Glauber dynamics of a soft Widom–Rowlinson mixture on the breathing kagome lattice

Every site of the breathing kagome lattice (each site has 2 up-triangle bonds and 2 down-triangle bonds) has a particle A or B, or none (0). A configuration's weight has a factor 1/4 per up-triangle bond that joins A to B, 0 per down-triangle bond that joins A to B and 1/4 per particle. At rate 1 each site is redrawn given the rest. Bound the generator's least nonzero decay rate Δ, for all large periodic systems whose sides are multiples of 6 cells.

All bounds and ranges are rounded outwards (lower limits down, upper ones up). The percentage width comes from the printed bounds.

Dobrushin's bound. A one-site difference between two coupled copies heals at rate 1. It spreads to a neighbour no faster than its influence, the total variation by which it changes that neighbour's law. So Δ ≥ 1 − Σ influence. Throughout, outside neighbours are treated as independent, even if shared or adjacent, which only adds cases. A site's law, as one neighbour (the partner) changes, with one row for each value of its odds, up to symmetry:
other neighbours | odds A:0:B without the partner | odds if the partner is A, 0, B | influence
up-triangle bond:
up-triangle A, down-triangle AB | 0:1:0 | 0:1:0, 0:1:0, 0:1:0 | 0
up-triangle 0, down-triangle 00 | 1:4:1 | 4:16:1, 1:4:1, 1:16:4 | 1/7
up-triangle A, down-triangle AA | 1:4:0 | 1:4:0, 1:4:0, 1:16:0 | 12/85
up-triangle A, down-triangle 0B | 0:16:1 | 0:64:1, 0:16:1, 0:16:1 | 48/1105
up-triangle A, down-triangle 00 | 4:16:1 | 16:64:1, 4:16:1, 1:16:1 | 23/162
down-triangle bond:
up-triangle A0, down-triangle B | 0:16:1 | 0:1:0, 0:16:1, 0:16:1 | 1/17
up-triangle AB, down-triangle 0 | 1:16:1 | 1:16:0, 1:16:1, 0:16:1 | 1/17
up-triangle 00, down-triangle 0 | 1:4:1 | 1:4:0, 1:4:1, 0:4:1 | 1/5
up-triangle AA, down-triangle A | 1:4:0 | 1:4:0, 1:4:0, 0:1:0 | 1/5
up-triangle A0, down-triangle 0 | 4:16:1 | 1:4:0, 4:16:1, 0:16:1 | 1/5
up-triangle AA, down-triangle B | 0:64:1 | 0:1:0, 0:64:1, 0:64:1 | 1/65
up-triangle AA, down-triangle 0 | 16:64:1 | 1:4:0, 16:64:1, 0:64:1 | 1/5
Here 1 − (2·1/7 + 2·1/5) gives Δ ≥ 11/35.

Pairs. Minus the generator is a sum H of projectors hₓ = 1 − (conditional average over site x), which commute unless adjacent, so H² ≥ H + Σ{h,h′} over bonds. Also {h,h′} ≥ −c(h + h′), with c the two sites' maximal correlation given the rest. The largest distinct values:
bond | their odds without each other | joint weights | c²
up-triangle | 1:4:1, 1:4:1 | [[4,16,1], [16,64,16], [1,16,4]] | 1/49
down-triangle | 1:4:0, 0:4:1 | [[0,1,0], [0,4,1], [0,0,0]] | 1²/(1·5·5·1) = 1/25
So the largest c on each bond equals the largest influence, and this gains nothing on Dobrushin.

Clusters. A semidefinite program shares the products in H² among the bonds and the connected sets of k sites, so that each set's Σb{h,h′} + Σah is ≥ 0 for every boundary. Then Δ ≥ 1 − Σa, summed over the sets that contain a site.
k | shapes | boundary cases | Δ ≥ (each a constant) | Δ ≥ (each a depends on the neighbours) | unknowns in the latter | seconds
2 | 2 | 113 | 0.314 | 0.342 | 51 | 0.1
3 | 3 | 860 | 0.404 | 0.444 | 206 | 5
Without the positive products of non-neighbours, k = 3 gives 0.444.

Upper bound. Δ ≤ ⟨H²⟩/⟨H⟩ for any test function. Take Σεₓuₓ, with u = 1, 0, −1 on A, 0, B and ε of one sign. With dₓ = hₓuₓ, the ratio is 1 + 2Σ_bonds Re(ε*ε′)⟨dd′⟩/Σ_sites |ε|²⟨d²⟩. Each average lies between its extremes over all boundary conditions of a surrounding patch:
patch | ⟨d²⟩ | ⟨dd′⟩ up-triangle | ⟨dd′⟩ down-triangle | Δ ≤
7 sites (0.02 s) | 0.205 to 0.278 | −0.0351 to −0.0191 | −0.0518 to −0.0271 | 0.668
10 sites (0.06 s) | 0.206 to 0.246 | −0.0283 to −0.0194 | −0.0452 to −0.0273 | 0.621
12 sites (0.2 s) | 0.206 to 0.228 | −0.0263 to −0.0194 | −0.0415 to −0.0277 | 0.587
Per cell, the last is 1 + (−6·0.0194 − 6·0.0277)/(3·0.228). So 0.444 ≤ Δ ≤ 0.587, a width of 24% of the upper bound.